Quantum Max Cut on a bipartite graph with 10 vertices and 20 edges

On 10 qubits, hᵢⱼ = (1 − SWAPᵢⱼ)/2 projects on a singlet. Bound the top eigenvalue λ of Σ hᵢⱼ over the 20 edges 1–2, 1–4, 1–8, 2–3, 2–5, 2–9, 2–10, 3–4, 3–6, 4–5, 4–7, 4–9, 5–6, 5–8, 6–7, 6–9, 6–10, 7–8, 8–9, 8–10.

Bounds are rounded outwards (lower ones down, upper ones up). Percentages come from the printed bounds, and the share of λ that the cut achieves is rounded down.

Any state's score bounds λ from below. A maximum cut, {1,3,5,7,9,10} | {2,4,6,8}, takes every edge, and scores 20/2 as a product state. Singlets on the matching 2–10, 3–6, 4–7, 8–9 leave 1/4 on the other edges, and score 4 + 16/4 = 8.

From above, a star of d edges has Σh ≤ (d+1)/2, so the positive parts of 2⟨h⟩ − 1 form a fractional matching. Its dual, yᵢ + yⱼ ≥ 1 with y = 1 on {2,4,6,8} (0 elsewhere), gives λ ≤ (20 + 4)/2 = 12.

Squares of Hermitian operators are nonnegative, and expand by h² = h and {hᵢⱼ, hᵢₖ} = (hᵢⱼ + hᵢₖ − hⱼₖ)/2. Images are under the 48 symmetries generated by (5 9), (3 10)(4 8), (2 4)(7 10) and (1 3)(6 8).
  (3 − (h₁,₂ + h₂,₃ + h₂,₅ + h₂,₉ + h₂,₁₀))² = 9 − 3(h₁,₂ + h₂,₃ + h₂,₅ + h₂,₉ + h₂,₁₀) − 0.5(h₁,₃ + h₁,₅ + h₁,₉ + h₁,₁₀ + h₃,₅ + h₃,₉ + h₃,₁₀ + h₅,₉ + h₅,₁₀ + h₉,₁₀), weight 1, 4 images
The weighted sum is ≥ 0, with constant 4×9 = 36. Dropping non-edges, each coefficient of −h should reach 3:
  12 edges like 1–2: 3
  8 edges like 2–5: 3
So λ ≤ 36/3 = 12.

Diagonalization certifies 11.89327 ≤ λ ≤ 11.89328. Measured from the lower end, the stars are 0.90% off and these squares 0.90%. At level k of a hierarchy, a semidefinite program finds the best sum of squares of degree-k polynomials in Paulis or swaps:
  Pauli level 1 (7 moments): λ ≤ 20.0001, 68% off
  swap level 1 (43 moments): λ ≤ 11.9105, 0.14% off
  Pauli level 2 (43 moments, 0.1 s): λ ≤ 11.9030, 0.082% off
  swap level 1 plus products of two edges (148 moments, 0.3 s): λ ≤ 11.89328, <0.001% off

Uncertified ⟨h⟩ at swap level 1 (in brackets, the top eigenstate), for one edge of each symmetry class: 0.60 (0.60) on 1–2, 0.59 (0.59) on 2–5.

Total spin 5 scores 0. For each lower total spin S, the top eigenvalue, and its bound from swap level 1 with ⟨hS²⟩ = S(S+1)⟨h⟩ imposed:
  S = 4, irrep [9,1], dimension 10 − 1 = 9: x/2 ≈ 4.225, where x² − 12x + 30 = 0; bound 4.225
  S = 3, irrep [8,2], dimension 45 − 10 = 35: x/2 ≈ 7.623, where x⁴ − 40x³ + 578x² − 3592x + 8136 = 0; bound 7.651
  S = 2, irrep [7,3], dimension 120 − 45 = 75: 10.182; bound 10.228
  S = 1, irrep [6,4], dimension 210 − 120 = 90: 11.893; bound 11.910
  S = 0, irrep [5,5], dimension 252 − 210 = 42: 10.452; bound 10.544
Only S = 1 has a bound reaching λ.

By the printed squares alone, the cut achieves 10/12 ≥ 83.3% of λ.